Bounds without integrals for a hindered plane rotor

(a) A plane rotor has H = −d²/dθ² + V with V = −(1/4) cos θ + (1/2) cos 2θ + 2 cos 3θ, on 2π-periodic functions and in units of its rotational constant. E₀ is its lowest energy. Enclose E₀ between the extremes of local energies.
(b) As in (a), with V = −(1/2) cos θ + (1/2) cos 2θ + 2 cos 3θ.
(c) As in (a), with V = −cos θ + (1/2) cos 2θ + 2 cos 3θ.

Bounds are rounded outwards (lower ones down, upper ones up). Gaps and percentages come from the rounded numbers as printed.

(a) The ground state has no node, so work among states even in θ. With c = cos θ ∈ [−1, 1], V = 8c³ + c² − 25c/4 − 1/2.

The positive function φ = exp(−∫W dθ) has the local energy U = Hφ/φ = V + W′ − W². Barta's inequality gives E₀ ≥ inf U. If φ has finite energy, its energy is an average of U, so E₀ ≤ sup U too.

With W = (bc² + a) sin θ, U = b²c⁶ + (2ab − b²)c⁴ + (3b + 8)c³ + (a² − 2ab + 1)c² + (a − 2b − 25/4)c − a² − 1/2, and inf U is largest near a = 0.458 and b = −2.57. For W = (1/2 − 11c²/4) sin θ,
  W′ = 6c − 33c³/4 and W² = −121c⁶/16 + 165c⁴/16 − 3c² + 1/4
  U = 121c⁶/16 − 165c⁴/16 − c³/4 + 4c² − c/4 − 3/4
  U + 5/6 = (3/16)(c − 2/3)² + (121/16)c²(c² − 7/10)² + (11/40)c²(c − 5/11)² + 881c²/17600 ≥ 0
so E₀ ≥ −5/6 > −0.84.

The same form can make sup U small instead. For W = (1 − 8c²/3) sin θ,
  W′ = 19c/3 − 8c³ and W² = −64c⁶/9 + 112c⁴/9 − 19c²/3 + 1
  U = 64c⁶/9 − 112c⁴/9 + 22c²/3 + c/12 − 3/2
  3/5 − U = (1 − c)[(c + 1)[(c + 5/8)²[(64/9)(c − 5/8)² + 2/9] + (53/64 − 5c/18)] + 1/12] + 1/60 ≥ 0
so E₀ ≤ 3/5 = 0.6. Here φ is smooth and bounded.

With W = (kc² + bc + a) sin θ, U = k²c⁶ + 2bkc⁵ + (2ak + b² − k²)c⁴ + (2ab − 2bk + 3k + 8)c³ + (a² − 2ak − b² + 2b + 1)c² + (−2ab + a − 2k − 25/4)c − a² − b − 1/2, and inf U is largest near a = 0.794, b = −0.595 and k = −2.10. For W = (−2c² − 7c/12 + 3/4) sin θ,
  W′ = −6c³ − 7c²/6 + 19c/4 + 7/12 and W² = −4c⁶ − 7c⁵/3 + 959c⁴/144 + 77c³/24 − 29c²/9 − 7c/8 + 9/16
  U = 4c⁶ + 7c⁵/3 − 959c⁴/144 − 29c³/24 + 55c²/18 − 5c/8 − 23/48
  U + 5/8 = (c − 3/4)²[(c + 1)[(c − 1/12)²(4c + 5) + (c/16 + 19/96)] + 5/768] + (1/32)(c + 1/3)² + 289/36864 ≥ 0
so E₀ ≥ −5/8 > −0.63.

The same form can make sup U small instead. For W = (−13c²/5 − c/2 + 9/10) sin θ,
  W′ = −39c³/5 − c² + 61c/10 + 1/2 and W² = −169c⁶/25 − 13c⁵/5 + 1119c⁴/100 + 7c³/2 − 131c²/25 − 9c/10 + 81/100
  U = 169c⁶/25 + 13c⁵/5 − 1119c⁴/100 − 33c³/10 + 131c²/25 + 3c/4 − 81/100
  1/20 − U = (1 − c)[(169/25)(c − 1/2)²(c + 1)(c + 9/13)² + (1/5)(c + 1/2)²] ≥ 0
so E₀ ≤ 1/20 = 0.05. Here φ is smooth and bounded.

So −0.63 ≤ E₀ ≤ 0.05, a gap of 33% of the zero-point energy (2.07). Numerically (uncertified) E₀ ≈ −0.313. On the same scale the lower bounds −0.84 and −0.63 miss it by 25% and 15%, and the upper bounds 0.60 and 0.05 by 44% and 18%.

(b) With c = cos θ ∈ [−1, 1], V = 8c³ + c² − 13c/2 − 1/2.

With W = (bc² + a) sin θ, U = b²c⁶ + (2ab − b²)c⁴ + (3b + 8)c³ + (a² − 2ab + 1)c² + (a − 2b − 13/2)c − a² − 1/2, and inf U is largest near a = 0.526 and b = −2.56. For W = (1/2 − 5c²/2) sin θ,
  W′ = 11c/2 − 15c³/2 and W² = −25c⁶/4 + 35c⁴/4 − 11c²/4 + 1/4
  U = 25c⁶/4 − 35c⁴/4 + c³/2 + 15c²/4 − c − 3/4
  U + 2263/2500 = (c − 4/5)²[(c − 1/10)²[(25/4)(c + 9/10)² + 1/8] + (1/4)(c + 9/20)² + 3/80] + (41/100)(c − 2/5)² ≥ 0
so E₀ ≥ −2263/2500 > −0.91.

The same form can make sup U small instead. For W = (1 − 5c²/2) sin θ,
  W′ = 6c − 15c³/2 and W² = −25c⁶/4 + 45c⁴/4 − 6c² + 1
  U = 25c⁶/4 − 45c⁴/4 + c³/2 + 7c² − c/2 − 3/2
  1/2 − U = −25c⁶/4 + 45c⁴/4 − c³/2 − 7c² + c/2 + 2 = (c + 1)(1 − c)[(c + 2/3)²[(25/4)(c − 2/3)² + 5/9] + (14/27 − 13c/54)] ≥ 0
so E₀ ≤ 1/2 = 0.5. Here φ is smooth and bounded.

So −0.91 ≤ E₀ ≤ 0.50, a gap of 67% of the zero-point energy (2.11). Numerically (uncertified) E₀ ≈ −0.395. On the same scale the lower bound misses it by 24%, and the upper by 42%.

(c) With c = cos θ ∈ [−1, 1], V = 8c³ + c² − 7c − 1/2.

With W = (bc² + a) sin θ, U = b²c⁶ + (2ab − b²)c⁴ + (3b + 8)c³ + (a² − 2ab + 1)c² + (a − 2b − 7)c − a² − 1/2, and inf U is largest near a = 0.654 and b = −2.53. For W = (5/8 − 19c²/8) sin θ,
  W′ = 43c/8 − 57c³/8 and W² = −361c⁶/64 + 551c⁴/64 − 215c²/64 + 25/64
  U = 361c⁶/64 − 551c⁴/64 + 7c³/8 + 279c²/64 − 13c/8 − 57/64
  U + 13/12 = (c − 1/5)²[(361/64)(c² + c/5 − 3/4)² + (1 − c)(1573/4000 − 969c/3200) + 159/1024] + (3289/75000 − 1023c/25000) ≥ 0
so E₀ ≥ −13/12 > −1.09.

The same form can make sup U small instead. For W = (2 − 3c²) sin θ,
  W′ = 8c − 9c³ and W² = −9c⁶ + 21c⁴ − 16c² + 4
  U = 9c⁶ − 21c⁴ − c³ + 17c² + c − 9/2
  1/2 − U = −9c⁶ + 21c⁴ + c³ − 17c² − c + 5 = (c + 1)(1 − c)[(c − 5/6)²[9(c + 5/6)² + 1/2] + (5/16 − c/6)] ≥ 0
so E₀ ≤ 1/2 = 0.5. Here φ is smooth and bounded.

With W = (kc² + bc + a) sin θ, U = k²c⁶ + 2bkc⁵ + (2ak + b² − k²)c⁴ + (2ab − 2bk + 3k + 8)c³ + (a² − 2ak − b² + 2b + 1)c² + (−2ab + a − 2k − 7)c − a² − b − 1/2, and inf U is largest near a = 1.12, b = −0.935 and k = −1.73. For W = (−5c²/3 − 11c/12 + 13/12) sin θ,
  W′ = −5c³ − 11c²/6 + 53c/12 + 11/12 and W² = −25c⁶/9 − 55c⁵/18 + 799c⁴/144 + 121c³/24 − 71c²/18 − 143c/72 + 169/144
  U = 25c⁶/9 + 55c⁵/18 − 799c⁴/144 − 49c³/24 + 28c²/9 − 43c/72 − 109/144
  U + 7/8 = (c − 3/4)²[(c + 1)[(169/261)(c − 29/52)² + c²(25c/9 + 991/261)] + 1/288] + (1/32)(c + 7/144)² + 1823/663552 ≥ 0
so E₀ ≥ −7/8 > −0.88.

So −0.88 ≤ E₀ ≤ 0.50, a gap of 64% of the zero-point energy (2.14). Numerically (uncertified) E₀ ≈ −0.613. On the same scale the lower bounds −1.09 and −0.88 miss it by 22% and 12%, and the upper by 52%.